The saturation field of the spin-3/2 Heisenberg bond-alternating chain with biquadratic and bicubic exchange

Each cell n ∈ ℤ has spins aₙ and bₙ of length 3/2 (ħ = 1), and

H = H₀ − h Sᶻ_total, with H₀ = Σₙ [aₙ·bₙ + 0.75 bₙ·aₙ₊₁ − 0.5 (aₙ·bₙ)² − 0.375 (bₙ·aₙ₊₁)² + 0.1 (aₙ·bₙ)³].

Bracket h_sat, the least h at which the polarized state is a ground state.

Bounds, and their ratios to the one-magnon threshold h₁, are rounded outwards (lower ones down, upper ones up). Those ratios and the excesses come from the printed numbers.

The polarized state has ⟨H₀⟩ = 9/4 + 0.75 × 9/4 − 0.5 × 81/16 − 0.375 × 81/16 + 0.1 × 729/64 = 207/320 per cell. A magnon (one spin lowered by a step) of momentum k costs an eigenvalue of h + T, where the Hermitian matrix T has

T_aa = −399/320, T_bb = −399/320, T_ab = 309/320 + 0.28125 e^(−ik).

With u = cos k, det(h + T) = h² − (399/160)h − (2781/5120)u + 2781/5120. This is h(h − 399/160) at k = 0 and (h − 0.5625)(h − 309/160) at k = π. Over all k, the largest root in h occurs at k = 0. Below it a magnon lowers the energy, so h_sat ≥ h₁ = 2.49375, where det(h + T) = −(2781/5120)(u − 1).

N magnons that change H₀ by E prove h_sat ≥ −E/N. A site named twice is lowered twice. On Bloch sums of the magnon pairs a₁a₁, a₁b₁, b₁b₁ and b₁a₂ with momentum 0, H₀ changes by [[−5.49375, 1.89375√3, −3, 0.9375√3], [1.89375√3, −4.35, 1.89375√3, 0], [−3, 1.89375√3, −5.49375, 0.9375√3], [0.9375√3, 0, 0.9375√3, −3.80625]], with lowest level at most −11.9655, so h_sat ≥ 5.9827, above h₁. Each row below limits the span from the first magnon to the last, in sites ordered a₁, b₁, a₂, …, which cramps the larger N.

N | greatest span | states | momentum | mean span | h_sat ≥ | above h₁?
2 | 48 | 98 | 0 | 0.3 | 5.9976 | yes
3 | 24 | 650 | 0 | 0.5 | 7.0697 | yes
4 | 12 | 908 | 0 | 2.4 | 6.2034 | yes
5 | 8 | 956 | 0 | 3.8 | 6.6331 | yes
6 | 6 | 784 | 0 | 4.3 | 6.9736 | yes

The three magnons favour a₁a₁a₁ (26%), b₁b₁b₁ (26%) and a₁a₁b₁ (18%), with the rest spread over other configurations.

From above, H is the sum of the translates of

K = a₁·b₁ + (3/4) b₁·a₂ − (1/2) (a₁·b₁)² − (3/8) (b₁·a₂)² + (1/10) (a₁·b₁)³ − h[(1/2) (aᶻ₁ + aᶻ₂) + bᶻ₁],

whose polarized state lies below all its states with 1, 2, 3 and 4 magnons beyond h ≈ 3.022, 7.225, 8.9532 and 7.412 respectively (no larger number needs more than the highest of these), so h_sat ≤ 8.954. Longer runs of sites, and added terms that cancel between translates, give these upper bounds:

best cluster tried of each length | equal shares | best terms added | excess over 7.0697 | time
a₁b₁a₂ | 8.954 | 7.536 | 6.6% | 0.1 s
b₁…a₃ | 12.424 | 7.155 | 1.2% | 0.3 s
a₁…a₃ | 8.934 | 7.083 | 0.19% | 2 s

So 7.0697 ≤ h_sat ≤ 7.083, which is 2.8 to 2.9 times h₁. The lower bound comes from the row with N = 3 and greatest span 24, and the upper from the row a₁…a₃, by separate certificates that are not printed.

With coupling g on (aₙ·bₙ)³, and 2, 3 and 4 magnons kept within spans of only 32, 16 and 10 sites, which can understate or hide their binding:

g | h₁ | reached at | from 2 to 4 magnons | best upper bound on a₁…a₃
0.05 | 609/320 ≈ 1.9031 | k = 0 | 6.0752 (N = 3) | 6.0904
0.15 | 987/320 ≈ 3.0844 | k = 0 | 8.0827 (N = 3) | 8.0929
0.2 | 3.675 | k = 0 | 9.1084 (N = 3) | 9.1167
0.3 | 4.85625 | k = 0 | 11.1845 (N = 3) | 11.1901
0.4 | 6.0375 | k = 0 | 13.2807 (N = 3) | 13.2847